Two-electron density-matrix bounds for triplet IrO⁺ at 2.4 Å, (12e, 9o)

The bond is stretched from 1.66 to 2.4 Å. H is the Coulomb Hamiltonian of 12 electrons in the 9 natural orbitals of a ³A₂ CASSCF/def2-SVP (core potential on Ir) solution, with 6 inner orbitals (4 a₁, 1 b₁, 1 b₂) kept full. This finite model is defined by its integrals in double precision, and its lower bounds say nothing about the continuum.

Orbitals (C2v labels; main atomic weights):
1 (b₂): O 2pπ
2 (b₁): Ir 5dπ
3 (a₂): Ir 5dδ
4 (a₁): σ; O 2p 60%, Ir 5d 21%
5 (b₂): Ir 5dπ
6 (a₁): Ir 5d
7 (a₁): on Ir; Ir 5d 70%, Ir 6s 26%
8 (b₁): O 2pπ
9 (a₁): σ*; Ir 6s 48%, O 2p 36%

The determinant Φ with occupations |221222100⟩ and unpaired spins up lies at −177.3983 hartree. E is H's lowest triplet eigenvalue, in millihartree (mEh) from there, and −E will be called the correlation energy. How closely does each positivity condition bound E, and what does it forbid?

Energy bounds are rounded outwards (lower ones down, upper ones up). The gaps and percentages that follow come from the printed numbers, and are rounded down where marked ≥.

⟨H⟩ is linear in the one- and two-electron density matrices (the moments), so its minimum under conditions that every state obeys is a lower bound, here certified in interval arithmetic. The minimizing moments are called the optimum. With annihilators a, occupations n = a†a and their total N, ⟨B†B⟩ ≥ 0 for any linear combination B of monomials aa (D), a†a† (Q) or a†a (G). For aaa (T1) or a†aa (T2), the three-electron terms cancel in ⟨B†B + BB†⟩ ≥ 0. With S_z = S = 1, the sum rules are ⟨X(N↑ − 7)⟩ = ⟨X(N↓ − 5)⟩ = ⟨XS₊⟩ = 0 for X = 1 or a†a. They fix 21 ↑↑, 35 ↑↓ and 10 ↓↓ electron pairs, and 1, 8 and 6 hole pairs. The 1,279 distinct moments fill blocks of these sizes.
operators | A₁ | A₂ | B₁ | B₂
D, Q, ΔS_z = 0 | 25 | 16 | 20 | 20
D, Q, ΔS_z = ±1 | 8 | 8 | 10 | 10
G, ΔS_z = 0 | 50 | 32 | 40 | 40
G, ΔS_z = ±1 | 25 | 16 | 20 | 20
T1, ΔS_z = ±1/2 | 80 | 80 | 82 | 82
T1, ΔS_z = ±3/2 | 16 | 24 | 22 | 22
T2, ΔS_z = ±1/2 | 276 | 249 | 264 | 264
T2, ΔS_z = ±3/2 | 80 | 80 | 82 | 82

Full CI (852 ³A₂ functions) gives a state Ψ with the leading weights |222211110⟩ 0.548, |211222110⟩ 0.135, |222111111⟩ 0.099, |222011112⟩ 0.083, |211122111⟩ 0.028, |211022112⟩ 0.022 and occupations 1.959, 1.795, 1.792, 1.596, 1.245, 1.204, 1.006, 0.998, 0.406. Φ has little weight in it, so the correlation energy here includes a change of configuration. Another triplet lies at most about 0.86 mEh higher, so an optimum may resemble a mixture of states more than Ψ. Ψ proves E ≤ −504.44 and is numerically exact, so a lower bound's gap to that is its own slack. Among cheaper upper bounds, CISD (107 functions) gives −413, CISDT (398 functions) gives −483 and CISDTQ (720 functions) gives −503.74, with excitations counted by orbital occupations.

In the ladder, Pauli caps each spin orbital at one electron. An eigenvalue is the least value of a condition's mean square over B with coefficients of norm 1, and the last column has those below −10⁻⁵ of the next two conditions, at each optimum.
conditions | E ≥ | gap | gap over −E | seconds | eigenvalues
D | −11908 | 11403.56 | 2261% | 1.3 | Q −4.9, G −30
D+Pauli | −10477 | 9972.56 | 1977% | 3.0 | Q −1.0, G −9.3
DQ | −2013 | 1508.56 | 299% | 11 | G −1.7, T1 −0.50
DG | −637.5 | 133.06 | 26% | 2.4 | Q −0.40, T1 −0.35
DQG | −546.6 | 42.16 | 8.4% | 7.3 | T1 −0.093, T2 −0.23
DQG+T1 | −541.2 | 36.76 | 7.3% | 12 | T2 −0.12
DQG+T2 | −515.80 | 11.36 | 2.3% | 38 | –
DQG+T1+T2 | −515.80 | 11.36 | 2.3% | 23 | –

D alone lets orbital 6 [Ir 5d] hold 5.36 electrons, and Pauli closes 13% of the D gap.

The D+Pauli optimum violates Q, for example on orbital 3 [Ir 5dδ]. For B = a†₃↑a†₃↓, B†B = (1−n₃↑)(1−n₃↓) = 1 − n₃↑ − n₃↓ + n₃↑n₃↓ has the rounded mean 0.000 in Ψ, but −0.990 in that optimum. In all, Q closes 85% of the D+Pauli gap. Imposing this inequality alone gives E ≥ −10425, or 0.6% of the gain from Q.

The DQ optimum violates G, for example on orbitals 4 [σ], 7 [on Ir] and 9 [σ*]. Take B₁ = a†₉↓a₇↓ and B₂ = a†₄↓a₇↓.
rounded mean of | Ψ | DQ
B₁†B₁ = n₇↓(1−n₉↓) = n₇↓ − n₇↓n₉↓ | 0.097 | −0.099
B₂†B₂ = (1−n₄↓)n₇↓ = n₇↓ − n₄↓n₇↓ | 0.041 | −0.127
B₁†B₂ = −n₇↓a†₄↓a₉↓ | 0.004 | −0.604
The last column's −0.127 for B₂ is already impossible, and the cross term makes it worse. For B = B₁ + B₂, ⟨B†B⟩ = −0.099 − 0.127 − 2×0.604 = −1.434, against 0.146 in Ψ. In all, G closes 97% of the DQ gap. Imposing this 2×2 block alone gives E ≥ −2011, or 0.1% of the gain from G. All of G on these 3 orbitals gives E ≥ −2004, or 0.6% of that gain.

The DG optimum violates Q, for example on orbital 1 [O 2pπ]. For B = a†₁↑a†₁↓, B†B = (1−n₁↑)(1−n₁↓) = 1 − n₁↑ − n₁↓ + n₁↑n₁↓ has the rounded mean 0.000 in Ψ, but −0.090 in that optimum. In all, Q closes 68% of the DG gap. Imposing this inequality alone gives E ≥ −631.9, or 6.2% of the gain from Q.

The DQG optimum violates T1, for example on orbitals 2 [Ir 5dπ], 3 [Ir 5dδ], 5 [Ir 5dπ], 7 [on Ir] and 8 [O 2pπ]. Take B₁ = a₅↓a₃↓a₂↓ and B₂ = a₈↓a₇↓a₂↓ (braces are anticommutators).
rounded mean of | Ψ | DQG
{B₁†, B₁} = n₂↓n₃↓n₅↓ + (1−n₂↓)(1−n₃↓)(1−n₅↓) = 1 − n₂↓ − n₃↓ − n₅↓ + n₂↓n₃↓ + n₂↓n₅↓ + n₃↓n₅↓ | 0.096 | 0.224
{B₂†, B₂} = n₂↓n₇↓n₈↓ + (1−n₂↓)(1−n₇↓)(1−n₈↓) | 0.032 | −0.007
{B₁†, B₂} = [n₂↓ + (1−n₂↓)]a†₃↓a†₅↓a₈↓a₇↓ = a†₃↓a†₅↓a₈↓a₇↓ | 0.001 | 0.083
The last column's −0.007 for B₂ is already impossible, and the cross term makes it worse. For B = B₁ − 2B₂, ⟨B†B + BB†⟩ = 0.224 − 4×0.007 − 4×0.083 = −0.136, against 0.220 in Ψ. In all, T1 closes 13% of the DQG gap. Imposing this 2×2 block alone gains next to nothing. All of T1 on these 5 orbitals gains next to nothing.

The DQG optimum violates T2, for example on orbitals 4 [σ], 6 [Ir 5d] and 9 [σ*]. For B = a†₆↓a₉↑a₄↑, {B†, B} = n₄↑(1−n₆↓)n₉↑ + (1−n₄↑)n₆↓(1−n₉↑) = n₆↓ − n₄↑n₆↓ + n₄↑n₉↑ − n₆↓n₉↑ has the mean 0.038 in Ψ, but −0.022 in that optimum. In all, T2 closes 73% of the DQG gap. Imposing this inequality alone gains next to nothing. All of T2 on these 3 orbitals gains next to nothing.

The DQG+T1 optimum violates T2, for example on orbitals 1 [O 2pπ] and 2, 5 [Ir 5dπ]. For B = a†₂↑a₅↓a₁↓, {B†, B} = n₁↓(1−n₂↑)n₅↓ + (1−n₁↓)n₂↑(1−n₅↓) = n₂↑ − n₁↓n₂↑ + n₁↓n₅↓ − n₂↑n₅↓ has the mean 0.025 in Ψ, but −0.012 in that optimum. In all, T2 closes 69% of the DQG+T1 gap. Imposing this inequality alone gains next to nothing. All of T2 on these 3 orbitals gains next to nothing.

The optima's moments, here and above, are uncertified. In this selection, n with no arrow counts both spins, and S is an orbital's spin.
rounded mean of | Ψ | DQG+T1+T2 | DQG+T1 | DQG | DQ
n₁ | 1.959 | 1.629 | 1.492 | 1.518 | 1.381
n₂ | 1.795 | 1.679 | 1.606 | 1.572 | 1.920
n₃ | 1.792 | 1.601 | 1.542 | 1.544 | 1.289
n₄ | 1.596 | 1.646 | 1.722 | 1.716 | 1.317
n₅ | 1.245 | 1.443 | 1.419 | 1.398 | 1.510
n₆ | 1.204 | 1.313 | 1.357 | 1.373 | 1.037
n₇ | 1.006 | 1.126 | 1.268 | 1.301 | 1.378
n₈ | 0.998 | 1.164 | 1.187 | 1.190 | 1.008
n₉ | 0.406 | 0.398 | 0.407 | 0.387 | 1.158
a†₉↑a†₉↓a₄↓a₄↑ | −0.270 | −0.205 | −0.211 | −0.234 | −0.002
a†₉↑a†₉↓a₁↓a₁↑ | −0.013 | −0.015 | −0.014 | −0.013 | 0.024
a†₉↑a†₉↓a₂↓a₂↑ | −0.011 | −0.025 | −0.056 | −0.062 | −0.008
S₇·S₈ | −0.378 | −0.208 | −0.150 | −0.160 | −0.031
S₆·S₈ | −0.315 | −0.183 | −0.142 | −0.133 | −0.242

So −515.80 ≤ E ≤ −504.44. CISD provably holds at least 413/546.6 ≥ 75.5% of the correlation energy by DQG, and 413/515.80 ≥ 80.0% by DQG+T1+T2.